The vorticity at which a superconducting ring nucleates in a non-uniform field

The linearized Ginzburg–Landau operator H = (−i∇ − A)² acts on the continuum ring 1/2 < r < 1, with ∂ψ/∂r = 0 at r = 1/2 and ∂ψ/∂r = 0 at r = 1. The field is B = 4 − 8r², in the hole too, so A_φ = 2r − 2r³. Which angular factor e^(imφ) has the lowest level E, and what is E?

Bounds are rounded outwards (lower ones down, upper ones up). Gaps come from the printed numbers.

The enclosed flux is Φ = 2r² − 2r⁴ quanta, and sector m has the potential (m − Φ)²/r². Since 0 ≤ Φ ≤ 0.5, any m < 0 or m > 1 has a higher potential everywhere than the nearer of those two, and can't be lowest. Put r = 1/2 + ½x and call the radial function f(x). For f > 0 obeying the boundary conditions, a sector's lowest level lies within the range of Hf/f (Barta). When its numerator and denominator are expanded in x^j(1 − x)^(n − j), with n the larger degree, Hf/f is a weighted mean of the ratios of their coefficients. Numerical solutions suggest separating the sectors at 0.5.

m = 0: Hf = [−(64 + 64x)f″ − 64f′ + (9 + 15x − 11x² − 29x³ − 5x⁴ + 13x⁵ + 7x⁶ + x⁷)f]/(16 + 16x), with f′(1) = 0 and f′(0) = 0.
  f = 54 + 3x² − 2x³, f′ = 6x − 6x²,
  Hf/f = (102 + 810x + 585x² − 1539x³ − 333x⁴ + 637x⁵ + 421x⁶ + 103x⁷ − 5x⁸ − 11x⁹ − 2x¹⁰)/(864 + 864x + 48x² + 16x³ − 32x⁴).
The ratios are 102/864 ≈ 0.12, 1830/9504 ≈ 0.19, 12465/46704 ≈ 0.27, 44541/135184 ≈ 0.33, 94734/255440 ≈ 0.37, 126844/329424 ≈ 0.39, 109176/293744 ≈ 0.37, 60672/178864 ≈ 0.34, 22016/71184 ≈ 0.31, 5376/16720 ≈ 0.32, 768/1760 ≈ 0.44, all below 0.5.

m = 1: Hf = [−(64 + 128x + 64x²)f″ − (64 + 64x)f′ + (25 − 40x + 36x² + 24x³ − 18x⁴ + 8x⁵ + 20x⁶ + 8x⁷ + x⁸)f]/(16 + 32x + 16x²).
  f = 91 + 9x² − 14x³ + 6x⁴, f′ = 18x − 42x² + 24x³,
  Hf/f = (1123 − 1720x + 10029x² − 1214x³ − 6748x⁴ + 200x⁵ + 1538x⁶ + 1196x⁷ + 51x⁸ − 160x⁹ + 17x¹⁰ + 34x¹¹ + 6x¹²)/(1456 + 2912x + 1600x² + 64x³ − 208x⁴ − 32x⁵ + 96x⁶).
The ratios are 1123/1456 ≈ 0.771, 11756/20384 ≈ 0.577, 65227/129728 ≈ 0.503, 251536/496544 ≈ 0.507, 705716/1273568 ≈ 0.554, 1427808/2306720 ≈ 0.619, 2061120/3026112 ≈ 0.681, 2105856/2898016 ≈ 0.727, 1505152/2011504 ≈ 0.748, 736640/987328 ≈ 0.746, 237248/325504 ≈ 0.729, 46336/64768 ≈ 0.715, 4352/5888 ≈ 0.739, all above 0.5.

So the ground state has m = 0. Polynomials fitted to flatten Hf/f about the numerical energies, checked exactly, for it and for m = 1, which lies about 0.349 higher:
degree | E ≥ | E ≤ | m = 1 level ≥ | ≤ | E's gap/splitting | seconds
3 | 0.23 | 0.39 | 0.41 | 1.34 | 0.46 | 0.009
4 | 0.28 | 0.39 | 0.58 | 0.79 | 0.32 | 0.01
6 | 0.3260 | 0.3282 | 0.669 | 0.683 | 0.0063 | 0.02
8 | 0.327043 | 0.327065 | 0.67566 | 0.67642 | 6.3e-5 | 0.02
11 | 0.32705428 | 0.32705443 | 0.6760308 | 0.6760380 | 4.3e-7 | 0.04

The candidate sectors' lowest levels are about 0.327 (m = 0) and 0.676 (m = 1).

The lowest sector as B is scaled:
factor | m | lower | upper
0.3 | 0 | 0.0295 | 0.0296
0.55 | 0 | 0.0991 | 0.0992
0.85 | 0 | 0.2365 | 0.2366
1 | 0 | 0.3270 | 0.3271
1.1 | 0 | 0.3954 | 0.3955